Rydberg blockade on a king's graph with vacancies (19 atoms), at detuning Δ = 0

19 atoms sit on a square grid of spacing 1 (dots are empty):
  1  2  3  4  5
  6  .  .  7  8
  9 10  . 11  .
 12 13 14 15 16
  . 17 18  . 19
A radius of 1.6 blockades 38 pairs. No such pair may be doubly excited. In units of half the Rabi frequency, H = −Σ σˣᵢ − Δk on the allowed configurations, where k counts excited atoms and Δ = 0. Bound the lowest energy E₀.

Bounds, including those on Hψ/ψ, ⟨k⟩ and the cliques' levels, are rounded outwards (lower ones down, upper ones up). Widths come from the printed bounds.

Keeping the blockade only inside the cliques {1,2,6}, {3}, {4,5,7,8}, {9,10,12}, {11}, {13,14,17,18}, {15,16,19} enlarges the space, which can only lower the energy. Each clique is then a superatom whose drive grows as √size, with lowest level −√4 = −2, −√3 > −1.733 and −√1 = −1, so E₀ ≥ −2×2 − 3×1.733 − 2×1 = −11.199.

Off-diagonal elements are ≤ 0, so E₀ ≥ min Hψ/ψ for any ψ > 0 (Barta). The N(k) configurations with k excitations leave at most F(k) atoms free to be excited. Take ψ = 0.62ᵏ. Then Hψ/ψ (last column) is lowest for an excited set that leaves the most free:
k | N | such a set | its free atoms | F | −k/0.62 − 0.62F ≥
0 | 1 | {} | {1…19} | 19 | −11.78
1 | 19 | {1} | {3,4,5,7…19} | 16 | −11.54
2 | 133 | {1,3} | {5,8…19} | 13 | −11.29
3 | 427 | {1,3,5} | {9…19} | 11 | −11.66
4 | 637 | {1,3,5,19} | {9…14,17,18} | 8 | −11.42
5 | 397 | {1,3,5,11,19} | {9,10,12,13,17,18} | 6 | −11.79
6 | 89 | {1,3,5,11,18,19} | {9,10,12} | 3 | −11.54
7 | 6 | {1,3,5,9,11,17,19} | {} | 0 | −11.3
So this ψ gives E₀ ≥ −11.79. From above, ψ = 0.5ᵏ weights the rows by N×0.25ᵏ ≈ 1, 4.75, 8.31, 6.67, 2.49, 0.388, 0.0217, 0.000366. The unrounded weights give ⟨k⟩ ≥ 2.260, so E₀ ≤ −(2/0.5)⟨k⟩ ≤ −9.04.

Now let ψ be any function of k. Barta gives E₀ ≥ −11.54 if every ratio r(k) = ψ(k+1)/ψ(k) has F(k)r(k) ≤ 11.54 − k/r(k−1). Rounding each down:
  r(0) = 11.54/19 → 0.6073
  r(1) = (11.54 − 1/0.6073)/16 → 0.6183
  r(2) = (11.54 − 2/0.6183)/13 → 0.6388
  r(3) = (11.54 − 3/0.6388)/11 → 0.6221
  r(4) = (11.54 − 4/0.6221)/8 → 0.6387
  r(5) = (11.54 − 5/0.6387)/6 → 0.6185
  r(6) = (11.54 − 6/0.6185)/3 → 0.613
and finally 11.54 − 7/0.613 ≈ 0.12 ≥ 0. This is a tridiagonal eigenproblem with squared off-diagonals (k+1)F(k) = 19, 32, 39, 44, 40, 36, 21. Rayleigh's upper bound replaces F(k) by its mean (k+1)N(k+1)/N(k), giving 19, 2²×133/19 ≈ 28.0, 3²×427/133 ≈ 28.9, 4²×637/427 ≈ 23.9, 5²×397/637 ≈ 15.6, 6²×89/397 ≈ 8.07, 7²×6/89 ≈ 3.30.

Barta's and Rayleigh's bounds, each optimized separately, with parameters counted after symmetry and widths relative to the 9.2864 that driving provably gains:
  ψ(k), from the two tridiagonal eigenvalues (7 parameters): [−11.5381, −9.0644], 27%
  a factor per excited atom (19 parameters): [−10.5577, −9.2501], 14%
  × a function of k (25 parameters, 0.1 s): [−10.1568, −9.2576], 9.7%
  × a factor per free atom (41 parameters, 0.6 s): [−9.4200, −9.2848], 1.5%
  × pair factors at distance 2 in the blockade graph (71 parameters, 1 s): [−9.3644, −9.2853], 0.85%
  eigenvector (all 1709 configurations): [−9.2865, −9.2864]

Elsewhere ψ(k) gives [−4.10, −3.82] at Δ = −4, [−20.76, −16.18] at Δ = 2 and [−141.05, −140.16] at Δ = 20. For large Δ the ends approach −7Δ − 21/Δ and −7Δ − 3.30/Δ.